Rydberg blockade on a 39-site patch of the square lattice, at detuning Δ = 1

39 atoms sit on a square grid of spacing 1 (dots are empty):
  .  .  1  2  3  .  .
  4  5  6  7  8  9  .
 10 11 12 13 14 15 16
 17 18 19 20 21 22 23
 24 25 26 27 28 29 30
  . 31 32 33 34 35 36
  .  . 37 38 39  .  .
A radius of 2.1 blockades 172 pairs. No such pair may be doubly excited. In units of half the Rabi frequency, H = −Σ σˣᵢ − Δk on the allowed configurations, where k counts excited atoms and Δ = 1. Bound the lowest energy E₀.

Bounds, including those on Hψ/ψ, ⟨k⟩ and the cliques' levels, are rounded outwards (lower ones down, upper ones up). Widths come from the printed bounds.

Keeping the blockade only inside the cliques {1,5,6,7,12}, {2,3,8}, {4,10,11,17}, {9,14,15,16,22}, {13,19,20,21,27}, {18,24,25,26,31}, {23,29,30,36}, {28,33,34,35,39}, {32,37,38} enlarges the space, which can only lower the energy. Each clique is then a superatom whose drive grows as √size, with lowest level −(1 + √(1 + 4×5))/2 > −2.792, −(1 + √(1 + 4×4))/2 > −2.562 and −(1 + √(1 + 4×3))/2 > −2.303, so E₀ ≥ −5×2.792 − 2×2.562 − 2×2.303 = −23.69.

Off-diagonal elements are ≤ 0, so E₀ ≥ min Hψ/ψ for any ψ > 0 (Barta). The N(k) configurations with k excitations leave at most F(k) atoms free to be excited. Take ψ = 0.61ᵏ. Then Hψ/ψ (last column) is lowest for an excited set that leaves the most free:
k | N | such a set | F | −k/0.61 − k − 0.61F ≥
0 | 1 | {} | 39 | −23.79
1 | 39 | {4} | 33 | −22.77
2 | 569 | {1,4} | 28 | −22.36
3 | 3983 | {1,4,24} | 23 | −21.95
4 | 14,282 | {1,4,8,16} | 18 | −21.54
5 | 26,123 | {1,4,8,16,36} | 14 | −21.74
6 | 23,199 | {1,4,8,16,19,24} | 9 | −21.33
7 | 8918 | {1,4,8,16,19,24,36} | 5 | −21.53
8 | 1107 | {1,4,8,16,19,24,28,36} | 2 | −22.34
9 | 16 | {1,4,8,16,19,24,28,36,37} | 0 | −23.76
So this ψ gives E₀ ≥ −23.79. From above, ψ = 0.55ᵏ weights the rows by N×0.3025ᵏ ≈ 1, 11.8, 52.1, 110, 120, 66.2, 17.8, 2.07, 0.0776, 0.000339. The unrounded weights give ⟨k⟩ ≥ 3.6177, so E₀ ≤ −(1 + 2/0.55)⟨k⟩ ≤ −16.77.

Now let ψ be any function of k. Barta gives E₀ ≥ −21.65 if every ratio r(k) = ψ(k+1)/ψ(k) has F(k)r(k) ≤ 21.65 − k − k/r(k−1). Rounding each down:
  r(0) = 21.65/39 → 0.555
  r(1) = (21.65 − 1 − 1/0.555)/33 → 0.571
  r(2) = (21.65 − 2 − 2/0.571)/28 → 0.576
  r(3) = (21.65 − 3 − 3/0.576)/23 → 0.584
  r(4) = (21.65 − 4 − 4/0.584)/18 → 0.6
  r(5) = (21.65 − 5 − 5/0.6)/14 → 0.594
  r(6) = (21.65 − 6 − 6/0.594)/9 → 0.616
  r(7) = (21.65 − 7 − 7/0.616)/5 → 0.657
  r(8) = (21.65 − 8 − 8/0.657)/2 → 0.736
and finally 21.65 − 9 − 9/0.736 ≈ 0.42 ≥ 0. This is a tridiagonal eigenproblem with squared off-diagonals (k+1)F(k) = 39, 66, 84, 92, 90, 84, 63, 40, 18. Rayleigh's upper bound replaces F(k) by its mean (k+1)N(k+1)/N(k), giving 39, 2²×569/39 ≈ 58.4, 3²×3983/569 ≈ 63.0, 4²×14282/3983 ≈ 57.4, 5²×26123/14282 ≈ 45.7, 6²×23199/26123 ≈ 32.0, 7²×8918/23199 ≈ 18.8, 8²×1107/8918 ≈ 7.94, 9²×16/1107 ≈ 1.17.

Barta's and Rayleigh's bounds, each optimized separately, with parameters counted after symmetry and widths relative to the 8.4857 that driving provably gains below −9:
  ψ(k), from the two tridiagonal eigenvalues (9 parameters): [−21.6452, −16.8552], 56%
  a factor per excited atom (20 parameters, 0.4 s): [−22.9294, −17.2719], 67%
  × a function of k (28 parameters, 2 s): [−20.6124, −17.3121], 39%
  × a factor per free atom (48 parameters, 2 s): [−18.4185, −17.4597], 11%
  eigenvector (all 78,237 configurations, 0.4 s): [−17.4858, −17.4857]

Elsewhere ψ(k) gives [−7.66, −6.92] at Δ = −4, [−17.17, −13.65] at Δ = 0, [−27.14, −21.23] at Δ = 2 and [−180.91, −180.05] at Δ = 20. For large Δ the ends approach −9Δ − 18/Δ and −9Δ − 1.17/Δ.